Stark shift of pyrrole-2-thiol at 8 kV/cm

Treat pyrrole-2-thiol (SMILES Sc1ccc[nH]1), with the dihedral N–C–S–H near 90°, as a rigid rotor with principal axes a, b and c, ignoring nuclear spin and any torsion or inversion (whose tunnelling can average away a component of a real dipole). Its calculated dipole (B3LYP/def2-SVPD) is 0.75 D along the a axis, 1.55 D along the b axis and 0.73 D along the c axis. With no angular momentum about the field, a state is a function of the field's direction n = (x, y, z) in the frame (a, b, c). In GHz, with its rounded rotational constants, a coupling of 0.5034 per D·kV/cm and L = −i n×∇ on the unit sphere,

H = 8.69 L_x² + 2.05 L_y² + 1.68 L_z² − 3.02x − 6.24y − 2.94z.

Bound its lowest eigenvalue E, and how well 8 kV/cm orients the dipole. All claims are about this model, not about experiment.

Bounds, including derived ones and any figure marked "at least", are rounded outwards (lower ones down, upper ones up), and the field term's minimum is rounded down. Gaps and percentages come from the printed bounds.

The field term alone gives E ≥ −7.53005. To use the kinetic energy, take Barta's bound E ≥ min Hψ/ψ with ψ = exp(k·n). The linear part of this local energy is (3.73k_x − 3.02)x + (10.37k_y − 6.24)y + (10.74k_z − 2.94)z, and the rest is −8.69(n×k)_x² − 2.05(n×k)_y² − 1.68(n×k)_z². Cancelling the linear part, with k ≈ (0.81, 0.602, 0.274), proves E ≥ −5.11. The better choice k = (0.4, 0.42, 0.193) has

Hψ/ψ ≈ −1.528x − 1.8846y − 0.8672z − 0.3727x² + 0.5645xy + 0.3165xz − 0.5925y² + 1.4088yz − 1.8609z².

Add 2.179(x² + y² + z² − 1), which is zero, and complete the squares:

1.806(x + 0.1563y + 0.08762z − 0.423)² + 1.542(y + 0.4407z − 0.5335)² + 0.004706(z − 0.854)² − 2.9446.

Done in exact fractions, this gives E ≥ −2.945.

From above, k = (0.6, 0.53, 0.24) has |⟨n⟩| = coth 2|k| − 1/(2|k|) = 0.474990, with |k| = 0.835763, and energy (0.474990/0.835763)(1.865·0.6² + 5.185·0.53² + 5.37·0.24² − 3.02·0.6 − 6.24·0.53 − 2.94·0.24). Hence E ≤ −1.925.

For a convergent ladder, keep the spherical harmonics up to J, and within the rest replace the field term by its minimum, about −7.53005. That lowers H and leaves only shell J + 1 coupled; higher shells lie above 1.68(J + 2)(J + 3) − 7.53005. At J = 0 the coupled levels solve E = −3.02²/[3(−3.800 − E)] − 6.24²/[3(2.840 − E)] − 2.94²/[3(3.210 − E)], and the bound is the least of all these.

J | lower | Ritz (upper) | gap/|E| | time
0 | −4.9 | 0 | 251% | 5 ms
1 | −2.02 | −1.83 | 9.7% | 6 ms
2 | −1.9524 | −1.9496 | 0.14% | 6 ms
3 | −1.951740 | −1.951718 | 0.0011% | 6 ms
4 | −1.9517362 | −1.9517360 | 1.0×10⁻⁵% | 8 ms

So the exponentials miss E by 51% from below and 1.4% from above, and the ladder passes them at J = 1 and J = 2. Second-order perturbation theory, −(3.02²/3.73 + 6.24²/10.37 + 2.94²/10.74)/3 = −2.335, is too low by at least 0.38. Harmonic libration about the field, with quanta 5.129 and 10.71, gives half their sum less 7.53005, or 0.389, too high by at least 2.3. Taken alone, the dipole along a gives [−0.71690, −0.71689], the dipole along b gives [−1.1680, −1.1679] and the dipole along c gives [−0.26405, −0.26404]; their sum is too low by at least 0.19.

E is concave in the field, and its slope against the relative field is −√(3.02² + 6.24² + 2.94²)⟨cos⟩, for the angle between dipole and field. At 7.92 and 8.08 kV/cm it is at least −1.91798 and −1.9857, against at most −1.95173 midway. So (−1.91798 + 1.95173)/0.01 ≤ √(3.02² + 6.24² + 2.94²)⟨cos⟩ ≤ (−1.95173 + 1.9857)/0.01, and for pyrrole-2-thiol ⟨cos⟩ lies in [0.4482, 0.4512]. The last Ritz state has ⟨n⟩ = (0.342, 0.31, 0.141), uncertified, for a dipole along (0.401, 0.829, 0.39). The next eigenvalue of this H, 3.73 above E without a field, lies in [3.224837, 3.224841] by the last row's matrices, which is 5.17657 to 5.17658 above it.

Gaps and ratios use the printed bounds unless stated. Intermediate decimals and uncertified values are each rounded from full precision, but the libration estimate uses the printed ones. The comparisons with E use the table's best bounds, which are tighter than the worked exponentials'.